Stretching zero-point energy of HHgCl

Consider the 2 bonds of HHgCl, leaving out all other motion: 1 is Hg–Cl (2.315 Å, a = 1.44 Å⁻¹); 2 is Hg–H (1.609 Å, a = 1.52 Å⁻¹). With Δrᵢ a bond's extension and aᵢ its Morse parameter, let xᵢ = aᵢΔrᵢ ∈ ℝ, pᵢ = −i∂/∂xᵢ and yᵢ = 1 − exp(−xᵢ). Wilson's kinetic matrix and B3LYP/def2-TZVPP force constants, rounded and without couplings under 0.4%, give symmetric matrices g and f. In cm⁻¹, H = p·gp + y·fy, with

p·gp = 1.17p₁² + 38.8p₂² − 0.37p₁p₂,
y·fy = 26600y₁² + 28600y₂² + 940y₁y₂.

Bound its lowest eigenvalue E. All claims are about this model, not about experiment.

Bounds, including any figure marked "at least" or "at most", are rounded outwards (lower ones down, upper ones up); within lower bounds, ε and d·η/2 are rounded up, and the bonds' energies down, while the full N is shrunk slightly. The percentages below come from the printed numbers.

Uncoupled, each bond would be a Morse oscillator with energy √(gᵢᵢfᵢᵢ) − gᵢᵢ/4, in all 176.12179 + 1043.71350 = 1219.83529. Since |2gᵢⱼpᵢpⱼ| ≤ ε(gᵢᵢpᵢ² + gⱼⱼpⱼ²) for ε = |gᵢⱼ|/√(gᵢᵢgⱼⱼ), and likewise for f, paying for the cross terms leaves the shares (0.972, 0.972) of the gᵢᵢ and (0.982, 0.982) of the fᵢᵢ. So E ≥ 172.07 + 1019.74 = 1191.81, and with one quantum in bond 1 the next level is at least 1534.24.

Completing a square with any vector field F(x) gives p·gp ≥ div F − F·g⁻¹F. Take F = N(y − η) for a matrix N with diagonal d, so that div F = Σdᵢ(1 − yᵢ), and put η = f⁻¹d/2. What remains is a quadratic form, and

E ≥ tr N − d·η/2 whenever f − Nᵀg⁻¹N ⪰ 0.

For N = diag(174.1, 1050.9) that matrix has the pivots 674, 1.64, and E ≥ 1225 − 9.89. The choice N = √(gf) makes the matrix vanish. Its trace is half the sum of the harmonic frequencies 352.7, 2106.7, which before their rounding is at least 1229.67816. It has d = (176.29, 1053.39) and η = (0.00299, 0.0184), whose unrounded values give d·η/2 ≤ 9.93721. A rounded version that passes the test exactly is N = [176.28, −3.86; 10.83, 1053.38], which gives 1219.723.

From above, take the product of exp(−bᵢ(1 − mᵢ)xᵢ + bᵢyᵢ), with b = (150.8, 27.15) and means ⟨y⟩ = m = (0.00299, 0.0184). Its energy is 604.973 (kinetic) + 604.945 (variances) + 9.972 (m·fm). Ritz's method multiplies it by polynomials in y. Each distance below is to the best opposite bound, 1219.741214 or 1219.741216, relative to the anharmonic correction 9.93721.

method | bound | distance | time
N diagonal | ≥ 1215.11 | 47% | 20 ms
N full (4 entries) | ≥ 1219.74095 | 0.0027% | 3 ms
degree 0 (1 function) | ≤ 1219.89 | 1.5% | 10 ms
degree 2 (6 functions) | ≤ 1219.7435 | 0.023% | 10 ms
degree 4 (15 functions) | ≤ 1219.741220 | 6.0×10⁻⁵% | 10 ms
degree 6 (28 functions) | ≤ 1219.741216 | 2.0×10⁻⁵% | 10 ms

Temple's inequality, with the variance 0.0002738 at degree 6 and the next level's bound 1534.24, gives E ≥ 1219.741214. That beats the full N. So 1219.741214 ≤ E ≤ 1219.741216 for HHgCl, and the uncoupled value is too high by at least 0.094.

Relative to the diagonal, bonds 1 and 2 are coupled by −0.027 in g and 0.017 in f, and their y's have correlation −0.016 in the Ritz state. Ignoring it costs at most 4.7 from below (N diagonal) and at most 0.15 from above (a product).

For other masses, recalculate the full N, and the Ritz value at degree 6 with b and m adapted to the new g. A deuteron on bond 2 makes g₂₂ = 19.49 and 917.66916 ≤ E ≤ 917.66953.

Gaps and ratios use the printed bounds unless stated. Intermediate decimals and uncertified values are each rounded from full precision. The final lower bound is from Temple's inequality. The rounded N that is printed proves less.